A moment bootstrap for the Hubbard model on the checkerboard lattice at n = 1

Spin-½ electrons move on an infinite two-dimensional lattice with sites A and B in each cell. Each cell's bonds, with the far end's cell offset in brackets, are of two types:
  α (sides): A–B, A–B(1,0), B–A(0,1), A–B(1,−1), with t = 1
  β (diagonals): A–A(1,0), B–B(0,1), with t = 0.25
Each site has six bonds.

  H = −Σ_bonds t T_ij + Σ_sites U d_i,

with T_ij = Σ_σ (c†_iσ c_jσ + h.c.), n_i = n_i↑ + n_i↓ and d_i = n_i↑ n_i↓. Here U = 4. There is n = 1 electron per site, and e is the ground-state energy per site. Which families of operators raise the lower bound on e most?

Bounds on e are rounded outwards (lower ones down, upper ones up). Gaps and percentages come from the rounded bounds.

For any operators O_a, the matrix ⟨O_a† O_b⟩ is positive semidefinite. The expectation values (moments) of a ground state averaged over the symmetries of H obey this. So the least energy of all symmetric moments that do, and that have the given density, is a lower bound, which a sum of squares certifies. Sites are named by position, so B10 is site B of cell (1,0). The equation of motion
  [c↑(A11), H] = −0.25 [c↑(A01) + c↑(A21)] − [c↑(B10) + c↑(B11) + c↑(B20) + c↑(B21)] + 4 n↓(A11) c↑(A11)
suggests which O to try.

Positive density matrices on single bonds, kept throughout, give e ≥ −3.6098. At that optimum the amplitudes g = ⟨c†_i↑ c_j↑⟩ around a site have Σg² = 6 × 0.488² ≈ 1.429, above Pauli's limit ⟨n↑⟩(1 − ⟨n↑⟩) = 0.500 × 0.500 ≈ 0.250. Operators are taken from windows: those of radius 0 to 2, counted in bonds, around the sites A01 B10 A11 hold 3, 13 and 33 sites. Taking as O every c_i and c†_i in the largest window gives −1.6038. That optimum has Σg² = 4 × 0.2039² + 2 × 0.0597² ≈ 0.173. The site is empty, spin up, spin down or doubly occupied with probabilities 0.022, 0.478, 0.478 and 0.022, for which Cauchy–Schwarz allows 0.478(√0.022 + √0.022)² ≈ 0.042, so no state has these moments. Adding b_iσ = (2n_i,−σ − 1)c_iσ gives −1.0594. With windows of radius 0, 1 and 2 this bound is −2.0232, −1.1031 and −1.0594.

Upper bounds come from trial states. Uncorrelated sites, filled at random so as to minimize just the on-site terms, have energy 0. A Hartree–Fock state (local spins up to 0.34, hardly any net spin) gives e ≤ −0.8023. Separate strips holding 7/9 of the bonds, in matrix-product states of bond dimension 50, give e ≤ −0.7415. A gap is the distance from a lower bound to −0.8023, relative to the energy 0.8023 gained over the uncorrelated sites.

Each round now tries every remaining family and keeps the best. One-site operators fill the window of radius 1, and the others that of radius 0, which has 3 bonds. Here a pair i, j is a bond; a triple i, j, k is any three connected sites; ñ_i = n_i − 1; S is the spin. Adjoints and all spin components are included. The 4-site ρ is the density matrix of the sites A01 B10 A11 B11. A ground state also has ⟨[H, O]⟩ = 0, which is tried for number-conserving O of low degree whose equation needs no new moments. Each entry is the rise of the rounded lower bound, in percent of the distance 0.2571 from −1.0594 to the upper bound, and 0 stands for anything under 0.05.
family | new moments at first | round 1 | round 2 | round 3 | round 4 | round 5 | round 6
{n_i, n_i², S_i, c†_i c_j} | 80 | 0 | 0 | 0 | 0 | 0 | 0
{c_i c_i, c_i c_j} | 26 | 0 | 0 | 0 | 0 | 0 | 0
ñ_i c_j | 107 | 0.7 | 1.4 | 0.5 | 0.9 | kept | kept
S_i c_j | 108 | 11.2 | kept | kept | kept | kept | kept
c†_i c_j c_j | 110 | 0.4 | 1.4 | 0.6 | kept | kept | kept
S_i S_j | 2 | 0 | 0 | 0 | 0 | 0 | 0
ñ_i ñ_j | 2 | 0 | 0 | 0 | 0 | 0 | 0
{c†_i b_j, b†_i b_j} | 26 | 0 | 0 | 0 | 0 | 0 | 0
S_i b_j | 108 | 6.7 | 6.5 | kept | kept | kept | kept
ñ_i ñ_j c_k | 111 | 0 | 0 | 0 | 0 | 0 | 0
c_i c_j c_k | 3 | 0 | 0 | 0 | 0 | 0 | 0
4-site ρ | 157 | 0 | 0.4 | 0.4 | 0.7 | 0.8 | kept
⟨[H, O]⟩ = 0 | 0 | 0 | 0 | 0 | 0 | 0.1 | 0.2
Once S_i c_j is in, the gain from c†_i c_j c_j grows from 0.4% to 1.4%.

In the ladder each row adds to those above it. The last columns are some uncertified means at one optimum. Sums and limits use their unrounded values.
added | moments | largest matrix | seconds for this solve alone | lower bound | gap | d_i | T_ij on α | T_ij on β | S_i·S_j on α | S_i·S_j on β | Σg² | its Cauchy–Schwarz limit
bonds only | 18 | 4 | <0.1 | −3.6098 | 350% | 0.196 | 1.952 | 1.952 | −0.456 | −0.456 | 1.429 | 0.238
c_i | 44 | 33 | <0.1 | −1.6038 | 99.9% | 0.022 | 0.815 | 0.239 | −0.717 | −0.398 | 0.173 | 0.042
b_i | 102 | 66 | 0.2 | −1.0594 | 32% | 0.104 | 0.712 | 0.203 | −0.392 | −0.224 | 0.132 | 0.164
S_i c_j | 210 | 72 | 0.3 | −1.0307 | 28% | 0.113 | 0.721 | 0.165 | −0.177 | 0.036 | 0.133 | 0.175
S_i b_j | 313 | 78 | 0.4 | −1.0141 | 26% | 0.118 | 0.723 | 0.152 | −0.190 | 0.044 | 0.134 | 0.180
c†_i c_j c_j | 423 | 84 | 0.5 | −1.0125 | 26% | 0.118 | 0.722 | 0.154 | −0.192 | 0.043 | 0.133 | 0.180
ñ_i c_j | 528 | 90 | 0.8 | −1.0101 | 26% | 0.117 | 0.720 | 0.155 | −0.192 | 0.045 | 0.133 | 0.180
4-site ρ | 650 | 90 | 1 | −1.0080 | 26% | 0.118 | 0.721 | 0.149 | −0.193 | 0.045 | 0.133 | 0.180
⟨[H, O]⟩ = 0 | 650 | 90 | 0.8 | −1.0075 | 26% | 0.117 | 0.720 | 0.145 | −0.195 | 0.047 | 0.132 | 0.179
all the others at once | 923 | 93 | 1 | −1.0075 | 26% | 0.117 | 0.720 | 0.145 | −0.195 | 0.047 | 0.132 | 0.179
A spin with six neighbours has Σ_j S_i·S_j ≥ −2. In the row 'b_i', a site holds a spin with probability 0.793, which allows −1.586, yet the sum is −2.015. The later rows respect this to 0.01.

From the bound −1.0075 after round 6, leaving out c_i costs 0.3698; b_i costs 0.2309; S_i c_j costs 0.0279; S_i b_j costs 0.0083; c†_i c_j c_j costs 0.0038; ñ_i c_j costs 0.0031; 4-site ρ costs 0.0023; ⟨[H, O]⟩ = 0 costs 0.0005.

The gap 0.2052 of the best bound splits among the terms of H by the difference of their uncertified means:
term | coefficient per site | mean in the bound | in the best trial state | part of the gap
d_i | 4 | 0.1172 | 0.1339 | 0.067
T_ij on α bonds | −2 | 0.7200 | 0.6634 | 0.113
T_ij on β bonds | −0.25 | 0.1448 | 0.0451 | 0.025

Result: −1.0075 ≤ e ≤ −0.8023, a gap of 26%.